Two-electron density-matrix bounds for nitrous oxide (N₂O) with N1–N2–O at 105°, (12e, 10o)

The model geometry is linear, with these bond lengths in Å: N1–N2 1.13; N2–O 1.17. From there the angle N1–N2–O is set to 105°. H is the Coulomb Hamiltonian of 12 electrons in the 10 natural orbitals of a ¹A′ CASSCF/def2-SVP solution, with 5 inner orbitals (5 a′) kept full. This finite model is defined by its integrals in double precision, and its lower bounds say nothing about the continuum.

Orbitals (Cs labels; main atomic weights):
1 (a′): σ(N1–N2, N2–O); N2 2s 56%, N1 2p 26%
2 (a′): σ(N1–N2); N2 2p 56%, N1 2p 30%
3 (a′): σ(N2–O); N2 2p 48%, O 2p 46%
4 (a″): π(N1–N2, N2–O); N2 2p 44%, O 2p 39%
5 (a″): mixed π; N1 2p 51%, O 2p 45%
6 (a′): nonbonding; O 2p 72%, N1 2p 19%
7 (a′): nonbonding; N1 2p 68%, O 2p 23%
8 (a″): π*(N1–N2, N2–O); N2 2p 52%, N1 2p 31%
9 (a′): σ*(N2–O); N2 2p 42%, O 2p 29%
10 (a′): σ*(N1–N2); N1 2p 28%, N2 2p 25%, N2 2s 23%

The determinant Φ with occupations |2222220000⟩ lies at −183.3381 hartree. E is H's lowest singlet eigenvalue, in millihartree (mEh) from there, and −E will be called the correlation energy. How closely does each positivity condition bound E, and what does it forbid?

Energy bounds are rounded outwards (lower ones down, upper ones up). The gaps and percentages that follow come from the printed numbers, and are rounded down where marked ≥.

⟨H⟩ is linear in the one- and two-electron density matrices (the moments), so its minimum under conditions that every state obeys is a lower bound, here certified in interval arithmetic. The minimizing moments are called the optimum. With annihilators a, occupations n = a†a and their total N, ⟨B†B⟩ ≥ 0 for any linear combination B of monomials aa (D), a†a† (Q) or a†a (G). For aaa (T1) or a†aa (T2), the three-electron terms cancel in ⟨B†B + BB†⟩ ≥ 0. The moments are spin-invariant, and obey the sum rules ⟨X(N − 12)⟩ = ⟨XS_z⟩ = 0 for X = 1 or a†a. So the 12 electrons form 21 singlet and 45 triplet pairs, and the 8 holes 10 and 18. The 1,391 distinct moments fill blocks of these sizes.
operators | A′ | A″
D, Q, spin 0 | 34 | 21
D, Q, spin 1 | 24 | 21
G, spin 0 | 58 | 42
G, spin 1 | 58 | 42
T1, spin 1/2 | 175 | 155
T1, spin 3/2 | 56 | 64
T2, spin 1/2 | 532 | 468
T2, spin 3/2 | 231 | 219

H couples Φ by V = 175 mEh to a function with occupations |2222202000⟩ that lies Δ = 707 above it, so those two alone reach about Δ/2 − √(V² + Δ²/4) = −41. Full CI (7,028 ¹A′ functions) gives a state Ψ with the leading weights |2222220000⟩ 0.875, |2222202000⟩ 0.032, |2222111100⟩ 0.027, |2222020200⟩ 0.0090, |2220220200⟩ 0.0044, |2212211010⟩ 0.0043 and occupations 1.991, 1.980, 1.976, 1.974, 1.932, 1.881, 0.133, 0.091, 0.025, 0.018. Ψ proves E ≤ −204.803 and is numerically exact, so a lower bound's gap to that is its own slack. Among cheaper upper bounds, CISD (175 functions) gives −178, CISDT (921 functions) gives −191.4 and CISDTQ (2,795 functions) gives −203.26.

In the ladder, Pauli caps each spin orbital at one electron. An eigenvalue is the least value of a condition's mean square over B with coefficients of norm 1, and the last column has those below −10⁻⁵ of the next two conditions, at each optimum.
conditions | E ≥ | gap | gap over −E | seconds | eigenvalues
D | −14791 | 14586.197 | 7122% | 0.9 | Q −5.0, G −30
D+Pauli | −10053 | 9848.197 | 4809% | 0.9 | Q −1.0, G −9.9
DQ | −1555 | 1350.197 | 659% | 0.8 | G −1.5, T1 −0.37
DG | −270.5 | 65.697 | 32% | 1.1 | Q −0.13, T1 −0.13
DQG | −237.5 | 32.697 | 16% | 1.5 | T1 −0.015, T2 −0.020
DQG+T1 | −224.29 | 19.487 | 9.5% | 4.3 | T2 −0.0088
DQG+T2 | −206.634 | 1.831 | 0.89% | 38 | –
DQG+T1+T2 | −206.634 | 1.831 | 0.89% | 38 | –

D alone lets orbital 1 [σ(N1–N2, N2–O)] hold 3.85 electrons, and Pauli closes 32% of the D gap.

The D+Pauli optimum violates Q, for example on orbital 5 [mixed π]. For B = a†₅↑a†₅↓, B†B = (1−n₅↑)(1−n₅↓) = 1 − n₅↑ − n₅↓ + n₅↑n₅↓ has the mean 0.014 in Ψ, but −0.992 in that optimum. In all, Q closes 86% of the D+Pauli gap. Imposing this inequality alone gives E ≥ −10016, or 0.4% of the gain from Q.

The DQ optimum violates G, for example on orbitals 5 [mixed π], 8 [π*(N1–N2, N2–O)] and 9 [σ*(N2–O)]. Take B₁ = a†₅↑a₉↓ and B₂ = a†₈↑a₉↓.
rounded mean of | Ψ | DQ
B₁†B₁ = (1−n₅↑)n₉↓ = n₉↓ − n₅↑n₉↓ | 0.001 | 0.030
B₂†B₂ = (1−n₈↑)n₉↓ = n₉↓ − n₈↑n₉↓ | 0.009 | −0.024
B₁†B₂ = −n₉↓a†₈↑a₅↑ | 0.001 | −0.140
The last column's −0.024 for B₂ is already impossible, and the cross term makes it worse. For B = B₁ + B₂, ⟨B†B⟩ = 0.030 − 0.024 − 2×0.140 = −0.274, against 0.012 in Ψ. In all, G closes 98% of the DQ gap. Imposing this 2×2 block alone gives E ≥ −1551, or 0.3% of the gain from G. All of G on these 3 orbitals gives E ≥ −1542, or 1.0% of that gain.

The DG optimum violates Q, for example on orbitals 5 [mixed π] and 8 [π*(N1–N2, N2–O)]. Take B₁ = a†₈↑a†₈↓ and B₂ = a†₅↑a†₅↓.
rounded mean of | Ψ | DG
B₁†B₁ = (1−n₈↑)(1−n₈↓) = 1 − n₈↑ − n₈↓ + n₈↑n₈↓ | 0.929 | 0.913
B₂†B₂ = (1−n₅↑)(1−n₅↓) = 1 − n₅↑ − n₅↓ + n₅↑n₅↓ | 0.014 | −0.001
B₁†B₂ = a₈↓a₈↑a†₅↑a†₅↓ = a†₅↑a†₅↓a₈↓a₈↑ | −0.096 | −0.140
The last column's −0.001 for B₂ is already impossible, and the cross term makes it worse. For B = B₁ + 4B₂, ⟨B†B⟩ = 0.913 − 16×0.001 − 8×0.140 = −0.223, against 0.385 in Ψ. In all, Q closes 50% of the DG gap. Imposing this 2×2 block alone gives E ≥ −270.2, or 0.9% of the gain from Q. All of Q on these 2 orbitals gives E ≥ −270.2, or 0.9% of that gain.

The DQG optimum violates T1, for example on orbitals 4 [π(N1–N2, N2–O)], 5 [mixed π] and 8 [π*(N1–N2, N2–O)]. Take B₁ = a₅↑a₄↓a₄↑ and B₂ = a₈↓a₈↑a₅↑ (braces are anticommutators).
rounded mean of | Ψ | DQG
{B₁†, B₁} = n₄↑n₄↓n₅↑ + (1−n₄↑)(1−n₄↓)(1−n₅↑) = 1 − n₄↑ − n₄↓ − n₅↑ + n₄↑n₄↓ + n₄↑n₅↑ + n₄↓n₅↑ | 0.9466 | 0.9414
{B₂†, B₂} = n₅↑n₈↑n₈↓ + (1−n₅↑)(1−n₈↑)(1−n₈↓) | 0.0104 | 0.0043
{B₁†, B₂} = [n₅↑ + (1−n₅↑)]a†₄↑a†₄↓a₈↓a₈↑ = a†₄↑a†₄↓a₈↓a₈↑ | −0.0657 | −0.0797
In the last column the cross term's size exceeds the Cauchy–Schwarz limit √(0.9414×0.0043) = 0.0636. For B = B₁ + 9B₂, ⟨B†B + BB†⟩ = 0.9414 + 81×0.0043 − 18×0.0797 = −0.1449, against 0.6064 in Ψ. In all, T1 closes 40% of the DQG gap. Imposing this 2×2 block alone gains next to nothing. All of T1 on these 3 orbitals gives E ≥ −237.3, or 1.5% of the gain from T1.

The DQG optimum violates T2, for example on orbitals 5 [mixed π], 7 [nonbonding] and 8 [π*(N1–N2, N2–O)]. Take B₁ = a†₅↓a₈↑a₇↑ and B₂ = a†₇↓a₈↑a₅↑.
rounded mean of | Ψ | DQG
{B₁†, B₁} = (1−n₅↓)n₇↑n₈↑ + n₅↓(1−n₇↑)(1−n₈↑) = n₅↓ − n₅↓n₇↑ − n₅↓n₈↑ + n₇↑n₈↑ | 0.894 | 0.881
{B₂†, B₂} = n₅↑(1−n₇↓)n₈↑ + (1−n₅↑)n₇↓(1−n₈↑) | 0.014 | 0.003
{B₁†, B₂} = −[n₈↑ + (1−n₈↑)]a†₇↑a†₇↓a₅↓a₅↑ = −a†₇↑a†₇↓a₅↓a₅↑ | 0.048 | 0.080
In the last column the cross term's size exceeds the Cauchy–Schwarz limit √(0.881×0.003) = 0.051. For B = B₁ − 8B₂, ⟨B†B + BB†⟩ = 0.881 + 64×0.003 − 16×0.080 = −0.207, against 1.022 in Ψ. In all, T2 closes 94% of the DQG gap. Imposing this 2×2 block alone gains next to nothing. All of T2 on these 3 orbitals gains next to nothing.

The DQG+T1 optimum violates T2, for example on orbitals 4 [π(N1–N2, N2–O)], 5 [mixed π], 6 [nonbonding] and 8 [π*(N1–N2, N2–O)]. Take B₁ = a†₆↓a₆↑a₅↑, B₂ = a†₄↓a₅↑a₄↑ and B₃ = a†₈↓a₈↑a₅↑.
rounded mean of | Ψ | DQG+T1
{B₁†, B₁} = n₅↑n₆↑(1−n₆↓) + (1−n₅↑)(1−n₆↑)n₆↓ = n₆↓ + n₅↑n₆↑ − n₅↑n₆↓ − n₆↑n₆↓ | 0.0156 | 0.0123
{B₂†, B₂} = n₄↑(1−n₄↓)n₅↑ + (1−n₄↑)n₄↓(1−n₅↑) | 0.0065 | 0.0084
{B₃†, B₃} = n₅↑n₈↑(1−n₈↓) + (1−n₅↑)(1−n₈↑)n₈↓ | 0.0078 | 0.0038
{B₁†, B₂} = −[n₅↑ + (1−n₅↑)]a†₄↓a†₆↑a₆↓a₄↑ = −a†₄↓a†₆↑a₆↓a₄↑ | 0.0001 | 0.0012
{B₁†, B₃} = [n₅↑ + (1−n₅↑)]a†₆↑a†₈↓a₈↑a₆↓ = a†₆↑a†₈↓a₈↑a₆↓ | 0.0033 | 0.0071
{B₂†, B₃} = −[n₅↑ + (1−n₅↑)]a†₄↑a†₈↓a₈↑a₄↓ = −a†₄↑a†₈↓a₈↑a₄↓ | 0.0057 | 0.0052
For B = B₁ + B₂ − 2B₃, the last column gives ⟨B†B + BB†⟩ = 0.0123 + 0.0084 + 4×0.0038 + 2×0.0012 − 4×0.0071 − 4×0.0052 = −0.0109, against 0.0175 in Ψ. In all, T2 closes 91% of the DQG+T1 gap. Imposing this 3×3 block alone gives E ≥ −224.19, or 0.6% of the gain from T2. All of T2 on these 4 orbitals gives E ≥ −224.14, or 0.8% of that gain.

The optima's moments, here and above, are uncertified. In this selection, n with no arrow counts both spins, and S is an orbital's spin.
rounded mean of | Ψ | DQG+T1+T2 | DQG+T1 | DQG | DQ
n₁ | 1.991 | 1.991 | 1.987 | 1.983 | 1.797
n₂ | 1.980 | 1.979 | 1.975 | 1.973 | 1.694
n₃ | 1.976 | 1.974 | 1.968 | 1.964 | 1.663
n₄ | 1.974 | 1.974 | 1.968 | 1.964 | 1.695
n₅ | 1.932 | 1.929 | 1.908 | 1.904 | 1.395
n₆ | 1.881 | 1.877 | 1.861 | 1.856 | 1.546
n₇ | 0.133 | 0.138 | 0.180 | 0.192 | 0.887
n₈ | 0.091 | 0.094 | 0.100 | 0.107 | 0.580
n₉ | 0.025 | 0.026 | 0.032 | 0.033 | 0.438
n₁₀ | 0.018 | 0.018 | 0.021 | 0.022 | 0.306
a†₇↑a†₇↓a₆↓a₆↑ | −0.175 | −0.175 | −0.189 | −0.195 | −0.153
a†₈↑a†₈↓a₅↓a₅↑ | −0.096 | −0.098 | −0.114 | −0.129 | −0.293
a†₈↑a†₈↓a₄↓a₄↑ | −0.066 | −0.066 | −0.077 | −0.080 | −0.142
S₅·S₈ | −0.027 | −0.027 | −0.028 | −0.025 | −0.001
S₆·S₇ | −0.026 | −0.026 | −0.026 | −0.025 | −0.025

So −206.634 ≤ E ≤ −204.803. CISD provably holds at least 178/237.5 ≥ 74.9% of the correlation energy by DQG, and 178/206.634 ≥ 86.1% by DQG+T1+T2.